Delsarte–Yudin and Cohn–Woo three-point bounds for 47 particles on the sphere S⁴ with the Gaussian core exp(−3r²)

N = 47 classical particles lie on the unit sphere in ℝ⁵, and r is the chord between two. The energy E sums exp(−3r²) over all 1081 pairs, and E₀ is its minimum.

Bounds are rounded outwards (lower ones down, upper ones up). The percentages that pairs and triples leave or close come from the printed bounds, and shares of the slack are rounded so that they add up.

With t = x·y = 1 − r²/2, a pair has f(t) = exp(6t − 6). The zonal polynomials of S⁴ are P₁ = t, P₂ = (5t² − 1)/4, P₃ = (7t³ − 3t)/4, P₄ = (21t⁴ − 14t² + 1)/8, P₅ = (33t⁵ − 30t³ + 5t)/8, P₆ = (429t⁶ − 495t⁴ + 135t² − 5)/64, … By the addition theorem, each structure factor S_k = 1 + (2/47) Σ_pairs P_k(t) is a sum of squares. For h = Σ c_k P_k,
E = 1104.5 c₀ − 23.5 h(1) + Σ_pairs (f − h) + 23.5 Σ_(k≥1) c_k S_k,
so E₀ ≥ 1104.5 c₀ − 23.5 h(1) if h ≤ f and c₁, c₂, … ≥ 0.

Where should h touch f? The uniform moments are ⟨t^j⟩ = 0, 1/5, 0, 3/35, 0, 1/21, … If S₁ to S_m vanished, a particle's 46 partners would have Σ t^j = 47⟨t^j⟩ − 1 = −1, 42/5, −1, 106/35, −1, 26/21, … up to j = m. Rule m, the Gauss or Radau quadrature for these sums, puts w partners at each root t of a polynomial. As f's derivatives are nonnegative, its Hermite interpolant there is an h ≤ f. Each has c_k ≥ 0, and proves E₀ ≥ 23.5 Σ w f. The last column is the rule's own 1 + Σ w P_(m+1)(t), which no real configuration can make negative. All entries are calculated from the unrounded t and w.
m | polynomial | t (w) | f(t) | lower bound | S_(m+1)
1 | 46t + 1 | −0.022 (46) | 0.002176 | 2.3 | −10
2 | (t + 1)(225t − 37) | −1 (7.35), 0.164 (38.65) | 6.144×10⁻⁶, 0.006649 | 6.0 | −11
3 | 205t² + 20t − 37 | −0.476 (21.55), 0.379 (24.45) | 0.0001422, 0.02407 | 13.90 | −3.7
4 | (t + 1)(259t² − 34t − 37) | −1 (1.98), −0.318 (24.49), 0.449 (19.52) | 6.144×10⁻⁶, 0.0003678, 0.03672 | 17.05 | −2.9
5 | 189t³ + 70t² − 61t − 10 | −0.717 (7.76), −0.149 (22.33), 0.496 (15.91) | 3.348×10⁻⁵, 0.001015, 0.04855 | 18.693 | 0.38
At m = 6 the rule needs w = −0.56 at t = −1. Rule 5 has S₇ = 4.0, S₈ = 1.6, S₉ = −1.3, S₁₀ = 0.90, S₁₁ = 1.4. Imposing S_k ≥ 0 up to k = 20 gives 18.838.

For an explicit h of degree 5, round the nodes to −0.7, −0.7, −0.1, −0.1, 0.5, 0.5 (doubled where h is tangent). Calculated unrounded and shown to 6 decimals, f's divided differences are
order 0: 0.000037, 0.000037, 0.00136, 0.00136, 0.049787, 0.049787
order 1: 0.000223, 0.002205, 0.008162, 0.080711, 0.298722
order 2: 0.003304, 0.009928, 0.120915, 0.363352
order 3: 0.01104, 0.092489, 0.404062
order 4: 0.067874, 0.259644
order 5: 0.159809
h = 0.000037 + 0.000223(t + 0.7) + 0.003304(t + 0.7)² + 0.01104(t + 0.7)²(t + 0.1) + 0.067874(t + 0.7)²(t + 0.1)² + 0.159809(t + 0.7)²(t + 0.1)²(t − 0.5)
= 0.002294 + 0.01124t + 0.028379t² + 0.116442t³ + 0.243663t⁴ + 0.159809t⁵
= 0.028855 + 0.099193 P₁ + 0.152657 P₂ + 0.149556 P₃ + 0.092824 P₄ + 0.038741 P₅.
Here f − h = (t + 0.7)²(t + 0.1)²(t − 0.5)² f⁽⁶⁾(ξ)/720 ≥ 0, h(1) = 0.56183 and E₀ ≥ 18.66.

Could real particles follow rule 5? Call its shells A, B, C. The polynomials ℓ_a = Σ ℓ_ak P_k that are 1 on shell a and 0 on the others are 0.183 − 0.503 P₁ + 1.1595 P₂, 0.4248 − 0.6046 P₁ − 2.1825 P₂, 0.3922 + 1.1076 P₁ + 1.023 P₂. Sums of their products would be uniform averages, so a pair in shell c, at t, would carry 47 Σ ℓ_ak ℓ_bk P_k(t)/n_k − ℓ_a(1)δ_bc − ℓ_b(1)δ_ac triangles with the other sides a and b, where n_k = 1, 5, 14 counts harmonics. The table uses the unrounded t and ℓ, and takes each triangle on one of its sides.
ab on c | Gram determinant | count
AA on A | −1.283 | −0.036
AB on A | −0.205 | 0.623
AC on A | 0.235 | 6.174
BB on A | 0.409 | 12.307
BC on A | 0.323 | 9.399
CC on A | −0.359 | 0.338
BB on B | 0.927 | 9.14
BC on B | 0.732 | 7.911
CC on B | 0.413 | 4.733
CC on C | 0.506 | 8.104
The count is negative for AA on A. The count is positive, although a negative determinant forbids the triangle, for AB on A and CC on A.

For three distinct particles x, y, z let u = x·y, v = x·z, p = y·z − uv and q = (1 − u²)(1 − v²). The zonal polynomials of the azimuths about x become Q₀ = 1, Q₁ = p, Q₂ = (4p² − q)/3, Q₃ = 2p³ − pq, Q₄ = (16p⁴ − 12p²q + q²)/5, Q₅ = (16p⁵ − 16p³q + 3pq²)/3, … Averaged over triples, M_k[i, j] = 45⟨u^i v^j Q_k⟩ + ⟨u^(i+j) (1 − u²)^k⟩ is positive semidefinite, by the same addition theorem, and the Gram determinant requires q ≥ p². A semidefinite program adds this up to total degree D, and interval arithmetic verifies its bound.
D | moments | nearest shells t (w) with w > 0.06, uncertified | lower bound | seconds
10 | 66 | −0.77 (5.1), −0.43 (7.4), −0.08 (18.3), 0.5 (15.2) | no gain | 0.7
12 | 101 | −0.76 (5.4), −0.41 (7.6), −0.09 (16.2), −0.02 (1.6), 0.5 (15.2) | 18.842 | 1.8
14 | 146 | …, −0.42 (4.8), −0.29 (4.8), −0.06 (15.6), 0.39 (0.7), 0.51 (14.6) | 18.862 | 3.8
16 | 203 | …, −0.39 (7.4), −0.12 (14.4), 0.06 (3.6), 0.3 (0.5), 0.51 (14.6) | 18.902 | 11
At D = 16 the partners aren't all resolved into sharp shells. Each t is a group's mean, and the rms spread about the means is 0.04.

The best of 1000 numerical descents has, numerically, 24 kinds of site, with t from −0.879 to 0.633. Its verified energy gives 18.902 ≤ E₀ ≤ 19.197. Random positions average 37.54, so the correlation energy (the amount that the upper bound saves) is 18.34. Pairs alone leave 2.0% of the correlation energy. Triples close 0% of that at D = 10, 1.1% at D = 12, 6.7% at D = 14 and 17.8% at D = 16, leaving 1.6%.

At D = 16 the gain over pairs (uncertified) falls to 93% without q ≥ p², 91% without M₀, 24% without M₁, 29% without M₂, 25% without M₃, 64% without M₄ and 47% without M₅. These tests don't cover the other constraints. S₁ to S₉ are 0, 0.00023, 0, 0.0031, 0, 0.86, 3.2, 1.3, 0.098 in the relaxed optimum (where 0 means under 10⁻⁴) and 2.7×10⁻⁷, 0.00098, 0.0015, 0.0079, 0.023, 1.2, 2.8, 0.95, 0.42 in the trial. On the trial, the certificate's slack comes from penalized triangles (24%), M₅ (24%), M₄ (14%), M₂ (13%), M₃ (11%), M₆ (7%) and smaller terms (7%).